The one-dimensional soft-Coulomb model of [H–Li–H]³⁺

Two electrons on a continuous line repel by w(r) = 1/√(r² + 1), in atomic units. Fixed nuclei of charges 1, 3 and 1 at x = −4, 0 and 4 attract each with v(x) = −1/√((x + 4)² + 1) − 3/√(x² + 1) − 1/√((x − 4)² + 1). E is the lowest singlet, and E′ the lowest triplet. Nuclear repulsion is not included.

Bounds, including those on v and orbital energies, are rounded outwards (lower ones down, upper ones up). Gaps come from the printed numbers.

Cutting the line at ±10 with Neumann conditions can only lower E, and v ≥ −0.535 outside. With one or two electrons out there, their repulsion dropped and the rest bounded as below, the energy is at least −2.836 − 0.535 = −3.371 or −2 × 0.535 = −1.070. So a lower bound for |x| < 10 holds on the whole line, up to −3.371.

At the nuclei, v(0) = −1/√17 − 3 − 1/√17 = −3.485 and v(4) = −1/√65 − 3/√17 − 1 = −1.852. Inside the cuts, orbitals 1 to 7 have energies of at least −2.836, −1.939, −1.646, −1.469, −1.174, −0.902, −0.722. Dropping w gives E ≥ −2 × 2.836 = −5.672.

A preliminary trial state gives E ≤ −4.9. Bazley's inequality w ≥ P[P(w + c)⁻¹P]⁻¹P − c holds for any projection P and shift c > 0. If P keeps the orbital products with energy under the cutoff −4.9 + c, all others stay at or above −4.9, and a finite matrix gives the bound. For the orbitals (1,1) alone, ⟨w⟩ ≈ 0.788 would become 1/1.190 − 0.1 ≈ 0.740 at c = 0.1. The cutoff −4.8 keeps one singlet and gives −4.931. The best trial state's main configurations in the first eight orbitals have these uncertified weights.
orbitals | energy | in that matrix's lowest state | in the best trial state
(1,1) | −2 × 2.836 = −5.672 | 1.0000 | 0.9837
(1,3) | −2.836 − 1.646 = −4.482 | left out | 0.0091
(2,2) | −2 × 1.939 = −3.878 | left out | 0.0032
(1,5) | −2.836 − 1.174 = −4.010 | left out | 0.0023
(2,4) | −1.939 − 1.469 = −3.408 | left out | 0.0006
(1,7) | −2.836 − 0.722 = −3.558 | left out | 0.0003
all others | – | under 0.0005 | 0.0008

Rayleigh–Ritz with walls at ±10 gives upper bounds, and gaps are relative to w's effect, 0.768.
c | cutoff | Neumann states | lower | upper | gap | time
0.1 | −4.8 | 1 | −4.931 | −4.883 | 6.3% | 30 ms
0.7 | −4.2 | 4 | −4.911 | −4.891 | 2.6% | 30 ms
1.5 | −3.4 | 11 | −4.9054 | −4.9018 | 0.47% | 40 ms
3 | −1.9 | 40 | −4.90427 | −4.90347 | 0.10% | 50 ms
5 | 0.1 | 110 | −4.90409 | −4.90390 | 0.025% | 60 ms
10 | 5.1 | 277 | −4.904043 | −4.904028 | 0.0020% | 0.15 s
So −4.904043 ≤ E ≤ −4.904028. Removing one electron leaves [H–Li–H]⁴⁺ in [−2.83546, −2.83545], costing 2.068568 to 2.068593.

The same method encloses the other state.
state | bound without w (inside the cuts) | main orbitals and weight | lower | upper | minus E
lowest triplet | −4.775 | (1,2), 93% | −4.3153922 | −4.3153863 | [0.5886358, 0.5886567]

Moving the three nuclei gives:
spacings | nuclear repulsion | that plus E | E′ − E
3, 3 | 6w(3) + w(6) = 2.0618 | [−3.18066, −3.18065] | [0.54701, 0.54703]
3.5, 3.5 | 6w(3.5) + w(7) = 1.7897 | [−3.26054, −3.26053] | [0.56353, 0.56355]
4, 4 | 6w(4) + w(8) = 1.5792485 | [−3.324795, −3.324779] | [0.5886358, 0.5886567]
4.5, 4.5 | 6w(4.5) + w(9) = 1.4120 | [−3.37833, −3.37832] | [0.61548, 0.61551]
5.5, 5.5 | 6w(5.5) + w(11) = 1.1638 | [−3.46209, −3.46207] | [0.66011, 0.66014]
The total falls at each step outwards.